First hole band in a continuum model of twisted bilayer WS₂ at 2.5°

Take a moiré period of 7.3 nm and a mass of 0.4 mₑ, rounded so that a wave p = (h, j), in reciprocal vectors 60° apart, costs 94|p|² = 94(h² + hj + j²) meV. Summing over g = (1, 0), (−1, 1), (0, −1), and with illustrative couplings, one valley's holes see −22 Σ cos(g·r + 90°) in layer 1 and −22 Σ cos(g·r − 90°) in layer 2. Tunnelling out of layer 2 multiplies by −13 Σ exp(iq·r), over q = (−1/3, −1/3), (2/3, −1/3), (−1/3, 2/3). Bloch vector k has p = k + G + K in layer 1 and k + G − K in layer 2, with K = (1/3, 1/3). G is any reciprocal vector. With bands E₁(k) ≤ E₂(k) ≤ …, bound the first one's width W and the gap Δ = min E₂ − max E₁, and test whether the band is topological.

Bounds not marked as approximate are rounded outwards (lower ones down, upper ones up), scaled squared distances up and margins down. Percentages and bounds on W and Δ come from the printed numbers.

The potential is at least −57.2 and the tunnelling at most 39 in norm, so H ≥ 94|p|² − 96.2. Using that on the waves beyond a cutoff, in the Schur complement, gives a lower matrix to set against Ritz's. At Γ and ±K, combine each wave with its turns by 120°, which takes (1, 0) to (−1, 1), and by 240°, weighted by 1, ωᵐ and ω²ᵐ, with ω = exp(2πi/3). H conserves this rotation index m, and the waves with |p|² ≤ 1/3 give these small matrices:

k | m | layer: diagonal entry | size of coupling | lowest level ≤ | with more waves
Γ | 0 | 1: 94/3 − 22 cos 90° = 94/3; 2: 94/3 − 22 cos 90° = 94/3 | 26 | 5.4 | [3.0, 3.1]
Γ | 1 | 1: 94/3 − 22 cos 210° ≈ 50.39; 2: 94/3 − 22 cos 210° ≈ 50.39 | 13 | 37.4 | [26.1, 26.2]
Γ | 2 | 1: 94/3 − 22 cos 330° ≈ 12.28; 2: 94/3 − 22 cos 330° ≈ 12.28 | 13 | −0.7 | [−2.2, −2.1]
K | 0 | 1: 94/3 − 22 cos 90° = 94/3; 2: 0 | 13√3 | −11.7 | [−17.3, −17.2]
K | 1 | 1: 94/3 − 22 cos 330° ≈ 12.28 | – | 12.3 | [4.9, 5.0]
K | 2 | 1: 94/3 − 22 cos 210° ≈ 50.39 | – | 50.4 | [36.3, 36.4]

Inversion with the layers swapped gives −K the levels of K, with the same m. In the whole zone |k| ≤ 1/√3, and one lower matrix serves for all levels below 8 if the omitted waves lie higher:

waves | omitted waves at least | upper − lower for E₁ and E₂ at the corners
24 | 94(√(13/3) − 1/√3)² − 96.2 ≈ 117 | up to about 0.85
42 | 94(√(19/3) − 1/√3)² − 96.2 ≈ 257 | up to about 0.016
72 | 94(√(31/3) − 1/√3)² − 96.2 ≈ 558 | up to about 3.8×10⁻⁵

The symmetry k → −k, the rotations and a mirror with complex conjugation leave 1/12 of the zone, a triangle with corners Γ = (0, 0), M = (1/2, 0) and K = (1/3, 1/3). Cut it into cells, and let μ ≤ E₁ be the lower matrix's least eigenvalue. For any point c, μ − 94|k − c|² is concave in k, so its least value at the corners bounds the whole cell. With rounded entries, four triangles give E₁ ≥ −17.9:

corners | μ there | c | 94 × squared distance to c | least difference
Γ, M, (1/6, 1/6) | −2.2, −15.4, −12.6 | (0.39, 0) | 14.3, 1.2, 3.9 | −16.6
(1/6, 1/6), (1/3, 1/12), K | −12.6, −14.7, −17.3 | (0.33, 0.26) | 4.8, 2.9, 0.6 | −17.9
(1/3, 1/12), (5/12, 1/6), K | −14.7, −16.4, −17.3 | (0.33, 0.26) | 2.9, 0.8, 0.6 | −17.9
(1/3, 1/12), M, (5/12, 1/6) | −14.7, −15.4, −16.4 | (0.44, 0.13) | 1.8, 1.2, 0.1 | −16.6

From above, freeze each cell's lowest state at its centre. Its energy is convex in k, so the corners prove E₁ ≤ 0.6:

corners | frozen state's energy there
Γ, (1/4, 0), (1/12, 1/12) | 0.6, −9.8, −6.5
(1/12, 1/12), (1/4, 0), (1/6, 1/6) | −6.5, −9.9, −11.8
(1/6, 1/6), M, K | −11.4, −12.6, −15.7
(1/4, 0), M, (1/6, 1/6) | −10.4, −14.2, −10.8

E₂ is bounded from below like E₁, after adding to the lower matrix a large multiple of the projector on the centre's lowest state, which has rank one. Conversely, E₁ ≤ −17.2542 at K, E₁ ≥ −2.1521 at Γ and E₂ ≤ 1.1366 at M, so Δ ≤ 3.2887 and W ≥ 15.1021. The slack is the distance to that, as a share of it. Now bisect the worst cell repeatedly, each half keeping its parent's bound if that is better. Here the corner values and distances aren't rounded.

triangles, at most | min E₁ ≥ | max E₁ ≤ | min E₂ ≥ | W ≤ | slack | time
4 | −17.7 | 0.6 | −0.9 | 18.3 | 21% | 0.1 s
16 | −17.2600 | −2.1497 | 1.0911 | 15.1103 | 0.054% | 0.6 s
64 | −17.2600 | −2.1497 | 1.1365 | 15.1103 | 0.054% | 1.6 s

So 15.1021 ≤ W ≤ 15.1103 and 3.2862 ≤ Δ ≤ 3.2887 meV. The band is isolated, with Δ/W ≥ 0.21, and has m = 2, 0 and 0 at Γ, K and −K. Up to sign, their sum is the Chern number modulo 3, so it isn't zero.

As the bias (half of which is added to layer 1, and half taken from the last layer) varies from its 0 meV, these are the lowest state's m and the least margin by which it lies below the next:

bias | Γ | K | −K
0 | 2, by 5.1 | 0, by 22 | 0, by 22
5 | 2, by 5.4 | 0, by 26 | 0, by 18
15 | 2, by 6.9 | 0, by 34 | 0, by 11
40 | 2, by 11 | 0, by 56 | 1, by 2.9
80 | 2, by 15 | 0, by 76 | 1, by 13

So bands 1 and 2 touch at −K between 15 and 40.